A lower bound from overlapping impurity models for a C₂₂H₁₆ hydrocarbon with four hexagons in the Hubbard model

The molecule is C₂₂H₁₆, with the SMILES C=Cc1ccc2ccc3c4cc(C=C)ccc4ccc3c2c1. Its 22 carbons, numbered in that order, have one π orbital each, and the 25 bonds are 1–2–…–14, 15–16–…–22, 3–22, 6–21, 9–20, 10–17 and 12–15. The Hamiltonian is H = −Σ tᵢⱼhᵢⱼ + U Σ nᵢ↑nᵢ↓, where hᵢⱼ = Σσ (c†ᵢσ cⱼσ + h.c.) hops along a bond. The hopping tᵢⱼ is 1.1 on 1–2 and 13–14, 0.9 on 2–3 and 12–13, and 1 on the other bonds, with U = 3.

We bound E₀, the lowest energy of this finite lattice model with 22 π electrons, by writing H as small impurity models plus free electrons.

Bounds are rounded outwards (lower ones down, upper ones up, after a tiny safety margin that can shift even round values). Gaps and their percentages come from the printed numbers.

The Hückel levels are ±2.51238, ±2.22775, ±1.88057, ±1.66772, ±1.41562, ±1.41561, ±1.03884, ±1.01829, ±0.74560, ±0.73702 and ±0.47339, so 22 free electrons close a shell below a gap of 0.94678. The best determinant found, which breaks spin symmetry with |n↑ − n↓| up to 0.71, gives −14.599 and a matrix-product state of bond dimension 320 gives E₀ ≤ −17.155. The difference, 2.556, serves as the correlation energy.

Let P be the spin-summed density matrix of free electrons at a temperature τ. For τ = 0.7, the best of seven tried for single atoms, the chemical potential is 0.00 and the occupations, each rounded from its full value, are 1.95, 1.92, 1.87, 1.83, 1.77 (×2), 1.63, 1.62, 1.49, 1.48, 1.33, 0.67, 0.52, 0.51, 0.38, 0.37, 0.23 (×2), 0.17, 0.13, 0.08 and 0.05. In P, atom i is tied to just one other orbital, its bath fᵢ ∝ Σ Pᵢⱼcⱼ over j ≠ i. Since 3n↑n↓ = 1.5(n − 1)² + 1.5(n − 1), we take from H, for each atom, the two-orbital piece 1.5(nᵢ − 1)² − vΣσ(c†ᵢσfᵢσ + h.c.), with fᵢ normalized. What remains has no interaction, and the lowest energies of all the parts add up to a lower bound, although the fᵢ overlap. A piece's lowest energy is 0.75 − √(0.5625 + 4v²). Below, fᵢ is row i of 100P, rounded and without its smallest entries, for the first of the equivalent atoms; v is tuned; and the slack is the piece's mean in the symmetry-averaged trial state less its bound.

atoms | fᵢ ∝ | v | energy ≥ | slack
1, 14 | 61c₂ − 6c₄ − 6c₂₂ | 0.4 | −0.3466 | 0.037
2, 13 | 61c₁ + 39c₃ − 4c₅ − 3c₂₁ | 0.72 | −0.8737 | 0.066
3, 12 | 47c₂₂ + 46c₄ + 39c₂ − 9c₆ − 4c₂₀ | 0.6 | −0.6651 | 0.114
4, 15 | 51c₅ + 46c₃ − 9c₂₁ − 6c₁ − 5c₇ | 0.53 | −0.5485 | 0.082
5, 16 | 51c₄ + 46c₆ − 10c₂₂ − 5c₈ − 4c₂ − 3c₂₀ | 0.54 | −0.5649 | 0.087
6, 17 | 46c₅ + 46c₇ + 43c₂₁ − 9c₃ − 8c₉ − 4c₁₉ | 0.67 | −0.7857 | 0.107
7, 18 | 51c₈ + 46c₆ − 9c₂₀ − 5c₄ − 4c₁₀ − 3c₂₂ | 0.5 | −0.5001 | 0.096
8, 19 | 51c₇ + 46c₉ − 9c₂₁ − 5c₅ − 5c₁₁ − 4c₁₇ − 3c₁₉ | 0.53 | −0.5485 | 0.089
9, 20 | 46c₈ + 43c₂₀ + 42c₁₀ − 9c₁₈ − 8c₆ − 4c₁₂ − 4c₂₂ − 3c₁₆ | 0.62 | −0.6992 | 0.117
10, 21 | 47c₁₁ + 43c₁₇ + 42c₉ − 9c₁₅ − 9c₁₉ − 4c₇ − 3c₁₃ | 0.62 | −0.6992 | 0.104
11, 22 | 47c₁₀ + 47c₁₂ − 10c₁₆ − 6c₁₄ − 5c₈ − 4c₂₀ − 3c₁₈ | 0.5 | −0.5001 | 0.096

The 22 pieces add up to at least −13.4632. H's one-body matrix less theirs has eigenvalues e = ±1.0410, ±0.7667, ±0.4691, ±0.3388, ±0.2092, ±0.1832, ±0.0663, ±0.0562, ±0.0145, ±0.0035 and ±0.0018, and the remainder is Σ e(n − 1) over those orbitals. With 22 electrons Σ e(n − 1) is at least −6.301, so E₀ ≥ −6.301 − 13.4632 = −19.7642. The 22 pieces' slacks add up to 1.990, which is 76% of the 2.6092 between this and the upper bound. The pieces take so much hopping that the gap at the Fermi level shrinks from 0.94678 to almost nothing in the remainder.

With P unrounded, τ sets how far the baths reach. A piece can also be a bond with its baths (orthogonalized to it and each other), any one-body terms and tuned shares of U. Each bound is found and verified in about 0.4 s for atoms and 3.0 s for bonds, and gaps are shares of the correlation energy.

τ | neighbours' share of Σ Pᵢⱼ², i ≠ j | E₀ ≥ from 22 atoms | gap | E₀ ≥ from 25 bonds | gap
0.1 | 87% | −21.495 | 170% | −19.309 | 84%
0.2 | 88% | −21.102 | 154% | −19.100 | 76%
0.3 | 91% | −20.594 | 135% | −18.782 | 64%
0.5 | 95% | −19.947 | 109% | −18.346 | 47%
0.7 | 97% | −19.745 | 101% | −18.136 | 38%
1 | 99% | −19.773 | 102% | −18.053 | 35%
2 | 99.9% | −20.104 | 115% | −18.396 | 49%

Without baths, the bounds and gaps are −30.266 (513%) for atoms, −25.701 (334%) for bonds, −21.562 (172%) for triples and −19.212 (80%) for connected sets of four. At best, −18.053 ≤ E₀ ≤ −17.155. At other U, the best of those temperatures give:

U | best determinant | E₀ ≤ | τ | E₀ ≥ from atoms | gap | τ | E₀ ≥ from bonds | gap
0.5 | −27.515 | −27.609 | 0.2 | −27.805 | 209% | 0.1 | −27.671 | 66%
1 | −24.765 | −25.141 | 0.3 | −25.771 | 168% | 0.2 | −25.386 | 65%
2 | −19.265 | −20.772 | 0.5 | −22.444 | 111% | 0.7 | −21.385 | 41%
4 | −11.555 | −14.275 | 1 | −17.448 | 117% | 1 | −15.376 | 40%
8 | −6.127 | −8.043 | 2 | −11.296 | 170% | 2 | −9.077 | 54%